Young-diagram inequalities for the SU(4) chain of linked tetrahedra

For each n ∈ ℤ, the sites aₙ, bₙ, cₙ and dₙ have four states (colours), P swaps two sites, and

H = Σₙ [P(aₙ, bₙ) + P(aₙ, cₙ) + P(aₙ, dₙ) + P(bₙ, cₙ) + P(bₙ, dₙ) + P(cₙ, dₙ) + P(dₙ, aₙ₊₁)].

Bound the ground-state energy per cell, e, in exact rationals.

Bounds and percentage ranges are rounded outwards (lower ends down, upper ends up). The gap and percentages come from the printed bounds.

Averaged over n, let x = ⟨P(aₙ, bₙ) + P(aₙ, cₙ) + P(bₙ, dₙ) + P(cₙ, dₙ)⟩/4, y = ⟨P(aₙ, dₙ)⟩, z = ⟨P(bₙ, cₙ)⟩ and u = ⟨P(dₙ, aₙ₊₁)⟩, so that e = 4x + y + z + u. A block here is two groups of sites, with one coupling inside each and one between them. The sum P(A) of all swaps in a group equals Σ(column − row) over the boxes of its Young diagram, which has at most four rows and is written by row lengths. The swaps across are P(A; B) = P(A ∪ B) − P(A) − P(B), and α⊗β → γ gives the diagrams of A, B and A ∪ B. A block's lowest level, averaged over its images under the lattice's symmetries, is a linear inequality on the means, and a linear program combines these.

Single bonds give x ≥ −1, y ≥ −1, z ≥ −1 and u ≥ −1, so e ≥ −4 − 1 − 1 − 1 = −7. Such blocks of three or four gain nothing in x, y, z and u alone.

Blocks of five sites:
- P(a₁, b₁, c₁, a₂; d₁) is least for [211]⊗[1] → [2111], at −5 + 2 = −3, so 2x + y + u ≥ −3 (the last optimum had −4).
Then e = 2x + (2x + y + u) + z ≥ −2 − 3 − 1 = −6. An optimal point is x = −1, y = −1, z = −1, u = 0. Such blocks of six gain nothing in x, y, z and u alone.

All two-group blocks of up to six among seven consecutive sites (ordered a₁, b₁, c₁, d₁, a₂, …), with 11 unknowns, stay at −6.

From above, take products of antisymmetrized blocks. A swap is −1 inside one, and between blocks its mean is the chance of equal colours. Periods of 1, 2 and 3 cells were searched.
- Single sites, repeated every cell: give colour 1 to a₁, colour 2 to b₁, colour 3 to c₁ and colour 4 to d₁. Then x = 0, y = 0, z = 0 and u = 0, so e ≤ 0.
- Pairs, repeated every cell: antisymmetrize a₁b₁ in colours {1, 2} and c₁d₁ in colours {3, 4}. Then x = (−2×1 + 2×0)/4 = −1/2, y = 0, z = 0 and u = 0, so e ≤ −2.
- Up to four sites, repeated every cell: antisymmetrize a₁b₁c₁d₁ in a singlet. Then x = −1, y = −1, z = −1 and u = 1/4, so e ≤ −23/4 = −5.75.

Numerically, weighted clusters of 8 sites certify e ≥ −5.889 (0.4 s for the best cluster tried), and a matrix-product state of bond dimension 32 certifies e ≤ −5.873 (7 s). The gap between the rational bounds −6 and −23/4 is 0.250, about 3.3% of the best upper bound's depth below the infinite-temperature energy of 1.75. By the numerical bounds, the rational lower bound's own error is 44 to 51% of that gap.

The matrix-product state has x = −0.9786, y = −0.9573, z = −1.0000 and u = −0.0019 (uncertified). Its excess over −6 is the sum of each inequality's slack times its multiplier:

inequality | slack | multiplier | product
x ≥ −1 | 0.0214 | 2 | 0.0428
2x + y + u ≥ −3 | 0.0836 | 1 | 0.0836
z ≥ −1 | 0.0000 | 1 | 0.0000

These products, from the rounded means, add up to 0.1264.

With coupling J on the u bonds, e = 4x + y + z + Ju. Other blocks then matter too:
- 2P(a₁, d₁; b₁) − P(a₁, d₁) is least for [11]⊗[1] → [111], at 2(−3 + 1) − (−1) = −3, tied with [2]⊗[1] → [21], so 4x − y ≥ −3.

J | optimal x, y, z, u | e ≥
0 to 4/3 | −1, −1, −1, 0 | −6
4/3 to 4 | −5/6, −1/3, −1, −1 | −14/3 − J